Lower bounds from smaller clusters, for t d p̄ p̄ μ⁻

Five point charges move in continuous three-dimensional space, with H = Σ pᵢ²/2mᵢ + Σᵢ<ⱼ qᵢqⱼ/rᵢⱼ and ħ = 1. Particles 1 to 5 are t, d, p̄, p̄, μ⁻, with charges +1, +1, −1, −1, −1 and masses 26.58, 17.75, 8.88, 8.88, 1 in muon masses, so that energies are in muonic hartree. Only Coulomb forces act, and nothing decays. E is the bottom of the spectrum, at zero total momentum, with identical particles symmetric in space. Labels such as 13 name groups of particles. Bound E by splitting H.

Bounds are rounded outwards (lower ones down, upper ones up). Gaps, and percentages of them, come from the printed numbers.

If H is split into pieces, E is at least the sum of their ground energies. An attraction −g/r with kinetic energy νk²/2, where the momentum k is conjugate to the separation, has the ground energy −g²/(2ν). An isolated pair has ν = 1/mᵢ + 1/mⱼ:
attracting pairs | g | ν | energy alone
13, 14 | 1 | 1/26.58 + 1/8.88 | −3.328
15 | 1 | 1/26.58 + 1 | −0.4819
23, 24 | 1 | 1/17.75 + 1/8.88 | −2.959
25 | 1 | 1/17.75 + 1 | −0.4733

Drop the repulsions (12, 34, 35, 45) and divide each particle's kinetic energy equally among its attractions. Rounded down, the pairs get ν₁₃ = ν₁₄ = 0.06884; ν₁₅ = 0.5125; ν₂₃ = ν₂₄ = 0.07508; ν₂₅ = 0.5187, so E ≥ −½[2 × 1/0.06884 + 1/0.5125 + 2 × 1/0.07508 + 1/0.5187] ≥ −29.786. Better, particle 1 gives 0.5 to 13 and 0.5 to 14; 2 gives 0.5 to 23 and 0.5 to 24; 3 gives 0.54 to 13 and 0.46 to 23; 4 gives 0.54 to 14 and 0.46 to 24; 5 gives 0.5 to 15 and 0.5 to 25. Then ν₁₃ = ν₁₄ = 0.07962; ν₁₅ = ν₂₅ = 0.5; ν₂₃ = ν₂₄ = 0.07997, and E ≥ −½[2 × 1/0.07962 + 2 × 1/0.5 + 2 × 1/0.07997] ≥ −27.065.

At zero total momentum p₁ can be eliminated, and any combination Σcₙpₙ with cⱼ − cᵢ = 1 (and c₁ = 0) is conjugate to the separation of i and j. A semidefinite program picks
k₁₃ = 0.422p₂ + p₃ + 0.253p₄ + 0.286p₅, ν₁₃ = 0.1095
k₁₄ = 0.422p₂ + 0.253p₃ + p₄ + 0.286p₅, ν₁₄ = 0.1095
k₁₅ = 0.019p₂ + 0.013p₃ + 0.013p₄ + p₅, ν₁₅ = 0.519
k₂₃ = −0.484p₂ + 0.516p₃ − 0.15p₄ − 0.122p₅, ν₂₃ = 0.116
k₂₄ = −0.484p₂ − 0.15p₃ + 0.516p₄ − 0.122p₅, ν₂₄ = 0.116
k₂₅ = −0.024p₂ − 0.006p₃ − 0.006p₄ + 0.976p₅, ν₂₅ = 0.52
To three decimals, Σνk² is 0.094p₂² + 0.15p₃² + 0.15p₄² + 1.036p₅² + 0.075p₂·p₃ + 0.075p₂·p₄ + 0.076p₂·p₅ + 0.075p₃·p₄ + 0.076p₃·p₅ + 0.076p₄·p₅, and twice the kinetic energy is 0.094p₂² + 0.15p₃² + 0.15p₄² + 1.038p₅² + 0.075p₂·p₃ + 0.075p₂·p₄ + 0.075p₂·p₅ + 0.075p₃·p₄ + 0.075p₃·p₅ + 0.075p₄·p₅. Unrounded, the latter minus the former is positive semidefinite. So E ≥ −½[2 × 1/0.1095 + 1/0.519 + 2 × 1/0.116 + 1/0.52] ≥ −19.679.

A triple can also keep part of a repulsion. Each takes a positive part of the kinetic form, which fixes its three ν (rounded here, with their shares of the isolated values; the rest of each is spent in triples that lack that pair). Its energy is at least inf (hφ)/φ for its Hamiltonian h and any φ > 0 (Barta). Here log φ is a polynomial of 255 terms in compactified distances, and Bernstein expansions verify the infimum. With optimized shares:
134: potential −0.45/r₁₃ − 0.45/r₁₄ + 0.51/r₃₄, with ν₁₃ = 0.05691 (38%), ν₁₄ = 0.05691 (38%), ν₃₄ = 0.01399 (6.2%). Its pair 13 alone would have −1.779, and the triple is above −1.7981.
135 (and likewise 145): potential −0.13/r₁₃ − 0.5/r₁₅ + 0.5/r₃₅, with ν₁₃ = 0.01837 (12%), ν₁₅ = 0.27177 (26%), ν₃₅ = 0.18294 (16%). Its pair 13 alone would have −0.4600, and the triple is above −0.4730.
234: potential −0.42/r₂₃ − 0.42/r₂₄ + 0.49/r₃₄, with ν₂₃ = 0.06107 (36%), ν₂₄ = 0.06107 (36%), ν₃₄ = 0.00565 (2.5%). Its pair 23 alone would have −1.444, and the triple is above −1.4567.
235 (and likewise 245): potential −0.13/r₂₃ − 0.5/r₂₅ + 0.5/r₃₅, with ν₂₃ = 0.01939 (11%), ν₂₅ = 0.28681 (27%), ν₃₅ = 0.17665 (16%). Its pair 23 alone would have −0.4358, and the triple is above −0.4496.
123 (and likewise 124): potential −0.42/r₁₃ − 0.45/r₂₃ + 0.5/r₁₂, with ν₁₃ = 0.06470 (43%), ν₂₃ = 0.07245 (43%), ν₁₂ = 0.00176 (1.9%). Its pair 23 alone would have −1.398, and the triple is above −1.4397.
No attraction goes to 125. So E ≥ −1.7981 − 2 × 0.4730 − 1.4567 − 2 × 0.4496 − 2 × 1.4397 ≥ −7.980.

From above, 300 correlated Gaussians give E ≤ −6.542, in ball arithmetic. Relative to that energy:
pieces | E ≥ | gap | seconds
pairs, equal shares | −29.786 | 355% | –
pairs, tuned shares | −27.065 | 314% | –
pairs, mixed momenta | −19.679 | 201% | 0.06
triples | −7.980 | 22% | 160
Thus −7.980 ≤ E ≤ −6.542, from the row for triples. Triples close 89% of the gap that pairs leave.

The rest is uncertified. The triples' own trial energies add up to −7.875, so up to about 7.3% of their gap comes from bounding them, and the rest from the splitting. With the repulsions dropped, the best triples would give about −18.9. In the Gaussian state the repulsion is 2.98 (12), 2.85 (34) and 0.0175 (35, 45), or 45% of the pairs' gap of 13.137. Each triple's mean in that state exceeds its bound. The last column is the loss, relative to |E|, of the best splitting without that triple and its copies.
triple | mean | excess, over all copies | loss without it
134 | −1.5156 | 0.2825 | 19%
135 (×2) | −0.3630 | 0.2200 | 8.8%
234 | −1.1597 | 0.2970 | 17%
235 (×2) | −0.3344 | 0.2304 | 8.6%
123 (×2) | −1.2359 | 0.4076 | 65%

The relaxations' optimal ⟨1/r⟩, beside the Gaussian state's:
pairs | coupling | pairs' optimum | triples' optimum | Gaussians
12 | +1 | dropped | 2.4 | 2.98
13, 14 | −1 | 9.13 | 4.9 | 4.95
15 | −1 | 1.93 | 0.55 | 0.00874
23, 24 | −1 | 8.62 | 4.4 | 4.51
25 | −1 | 1.92 | 0.57 | 0.00874
34 | +1 | dropped | 1.7 | 2.85
35, 45 | +1 | dropped | not resolved | 0.00874